Weighted clusters for a compass–Heisenberg-type model on the diamond-decorated square lattice, K = (1, 1), J = 0.5

Spins 1/2 with Pauli matrices σ = (X, Y, Z) sit on the infinite square lattice with every bond replaced by a bonded pair of sites, each joined to both its ends. Its 2D cell has five sites (A, B1 to B4), and B2(1,0) is B2 shifted by (1,0) cells. Each cell's ten bonds form two symmetry classes:
class 1, K₁ = 1: x-bonds A–B2, A–B2(1,0), A–B4, A–B4(0,1); y-bonds A–B1, A–B1(1,0), A–B3, A–B3(0,1) (making a connected net)
class 2, K₂ = 1: z-bonds B1–B2, B3–B4 (making dimers)
H = Σ K σᵞᵢσᵞⱼ + J Σ σᵢ·σⱼ counts each bond once, with J = 0.5. Here γ is the bond's own axis. Bound the ground-state energy per site, e.

Bounds are rounded outwards (lower ones down, upper ones up). Unless stated otherwise, gaps and percentages come from the printed numbers.

Let k₁, k₂ be the means of ⟨σᵞσᵞ⟩ over each class and c₁, c₂ those of ⟨σ·σ⟩ over each class. Then e = 1.6 k₁ + 0.4 k₂ + 0.8 c₁ + 0.2 c₂. A symmetry that permutes the bonds' axes permutes X, Y and Z with them, by a rotation that includes time reversal if the permutation is odd. One bond is diagonal in Bell states, with levels −2.5, −0.5, 1.5, 1.5. Term by term, e ≥ −2 × 2.5 = −5.0000.

Any state bounds e from above. These repeat a unit along the given cell vectors, perhaps with commuting or disjoint gates on top, so that interval arithmetic can evaluate them on the infinite lattice.
optimized unit | repeated by | e ≤
five unentangled spins | (1,0) (0,1) | −1.7053
five spins with 10 commuting gates exp(−iθSᶻSᶻ), one a bond, in local axes | (1,0) (0,1) | −1.8681
one 15-site cluster | (1,0) (0,3) | −1.8458
one 15-site cluster joined by three 4-site gates | (1,1) (1,−2) | −1.8703

For Anderson's cluster bound, spread one cell's total couplings, 8 for k₁, 2 for k₂, 4 for c₁ and 1 for c₂, over the matching terms in a cluster, to make an operator W. Averaged over its symmetry copies, ⟨W⟩ = 5e in the ground state, so e ≥ λ/5 for its lowest eigenvalue λ. The weights can be tuned, and other terms added with weights that cancel over equivalent places, since neither changes that average. These are six of 45 clusters tried with tuned weights, each the best trade-off of bound and simplicity in its size range, except IV, picked as a weaker contrast:
I, a triangle with two of its seven neighbours: A, B1, B2, B1(1,0), B2(1,0)
II, a triangle with four of its seven neighbours: A, B1, B2, B3, B4, B3(0,1), B4(0,1)
III, A with its eight neighbours: A, B1, B2, B3, B4, B1(1,0), B2(1,0), B3(0,1), B4(0,1)
IV, a class-2 bond with its two neighbours and six further sites: B1, B2, A, A(−1,0), B1(1,0), B1(−1,0), B2(1,0), B2(−1,0), A(1,0), A(−2,0)
V, a triangle with its seven neighbours and one further site: A, B1, B2, A(−1,0), B1(1,0), B2(1,0), A(1,0), B3, B4, B3(0,1), B4(0,1)
VI, A with its eight neighbours and four further sites: A, B1, B2, B3, B4, B1(1,0), B2(1,0), B3(0,1), B4(0,1), A(1,0), A(−1,0), A(0,1), A(0,−1)

The table has certified lower bounds on e, with the number of free weights in brackets. The gap is from a row's best bound to the best trial state's energy, relative to that energy's magnitude, 1.8703.
cluster | sites | bonds by class | equal weights | tuned weights | added pair terms | added four-site terms | gap | seconds
I | 5 | 4+2 | −2.0779 | none free | none free | none free | 11% | <0.1
II | 7 | 6+3 | −1.9375 | −1.9375 (4) | −1.9375 (8) | −1.9375 (32) | 3.6% | 0.3
III | 9 | 8+4 | −1.8884 | none free | none free | none free | 0.97% | 0.1
IV | 10 | 12+3 | −2.0964 | −2.0018 (6) | −1.9983 (17) | not run | 6.8% | 1
V | 11 | 12+4 | −2.0373 | −1.8809 (6) | −1.8783 (17) | not run | 0.43% | 2
VI | 13 | 16+4 | −2.0076 | −1.8755 (2) | −1.8755 (4) | not run | 0.28% | 8
On VI, tuned weights close 96% of the gap from −2.0076 and added pair terms none. The 9 sites of III beat the 10 of IV by 0.1099.

Number the sites of V from 1 to 11. Each row's terms share its weight evenly.
for | terms | equal weight | mean in a ground state of that W | tuned weight
k₁ | 1–2, 1–3, 1–5, 1–6 | 8/3 | −0.603 | 6.2
k₁ | 1–8, 1–9, 1–10, 1–11 | 8/3 | −0.377 | 2.2
k₁ | 2–4, 3–4, 5–7, 6–7 | 8/3 | −0.703 | −0.4
k₂ | 2–3, 5–6 | 1 | −0.054 | 1.4
k₂ | 8–9, 10–11 | 1 | −0.763 | 0.6
c₁ | 1–2, 1–3, 1–5, 1–6 | 4/3 | −1.251 | 1.6
c₁ | 1–8, 1–9, 1–10, 1–11 | 4/3 | −0.153 | 2
c₁ | 2–4, 3–4, 5–7, 6–7 | 4/3 | −1.730 | 0.4
c₂ | 2–3, 5–6 | 0.5 | 0.865 | 0.5
c₂ | 8–9, 10–11 | 0.5 | −2.268 | 0.5
Equal weights let c₁ be −1.730 on 2–4 but −0.153 on the equivalent 1–8. Tuning gives these two terms the weights 0.10 and 0.50, and both means become −0.945 in a mixture of the tuned W's lowest states. With these rounded weights, interval Cholesky factorization proves W ≥ −9.4049, so e ≥ −1.8810. The table's −1.8809 comes from a separate certificate, with the weights tuned to seven decimals.

That optimum still tells apart operators that the lattice makes equivalent. Added terms equalize the sets (a) and (b) in turn, each the best of up to four tried, using two of the eleven further free weights.
set | added terms | mean just before its turn | weight
(a) | X₃X₆, Y₂Y₅ | 0.851 | −1.07
(a) | X₉X₁₁, Y₈Y₁₀ | 0.867 | 1.07
(b) | X₂X₉, X₂X₁₁, X₅X₉, X₅X₁₁, Y₃Y₈, Y₃Y₁₀, Y₆Y₈, Y₆Y₁₀ | 0.141 | −0.47
(b) | X₃X₈, X₃X₁₀, X₆X₈, X₆X₁₀, Y₂Y₉, Y₂Y₁₁, Y₅Y₉, Y₅Y₁₁ | 0.149 | 0.47
The ten earlier weights are now 4.91, 3.67, −0.58, 1.74, 0.26, 1.86, 1.57, 0.57, 0.65, 0.35. With this rounding, W ≥ −9.3935, so e ≥ −1.8787, a gain of 0.0023. With unrounded weights, the two steps bring 81% and 19% of the gain. The table's −1.8783 comes from a separate certificate, with all 17 free weights tuned to seven decimals.

The best lower bound is the table's entry for VI with tuned weights, whose certificate isn't printed. So −1.8755 ≤ e ≤ −1.8703, which is 0.1650 to 0.1702 below the unentangled state's −1.7053. Diagonalizing 10 sites with periods (1,1) (1,−1) gives an uncertified −1.8798, which the lower bound rules out for the infinite lattice.
uncertified mean | optimum of cluster VI | best trial state | difference × coefficient in e
k₁ | −0.6459 | −0.6501 | −0.0067
k₂ | −0.2953 | −0.2916 | 0.0015
c₁ | −0.9267 | −0.9005 | 0.0210
c₂ | 0.0872 | 0.0339 | −0.0107
The last column adds up to 0.0051, which differs from cluster VI's gap of 0.0052 owing to rounding.

Retuning cluster V, without added terms, at other values of J gives these bounds, beside its uncertified means:
J | e ≥ | k₁ | k₂ | c₁ | c₂
−0.1 | −1.0856 | −0.66 | −0.33 | −0.56 | −0.47
0.1 | −1.3246 | −0.66 | −0.33 | −0.75 | −0.22
0.3 | −1.5941 | −0.65 | −0.32 | −0.87 | −0.03
0.7 | −2.1778 | −0.63 | −0.28 | −1.00 | 0.23
0.9 | −2.4807 | −0.63 | −0.26 | −1.03 | 0.32
1.3 | −3.0973 | −0.61 | −0.24 | −1.08 | 0.44
Used as a trial state at another J, the original ground state has energy e + (1.6 c₁ + 0.4 c₂)(J − 0.5), which can't be below that row's bound. Since e ≤ −1.8703, J = 0.9 gives 1.6 c₁ + 0.4 c₂ ≥ (−2.4807 + 1.8703)/0.4 ≥ −1.526 and J = 0.3 gives 1.6 c₁ + 0.4 c₂ ≤ (−1.5941 + 1.8703)/(−0.2) ≤ −1.381.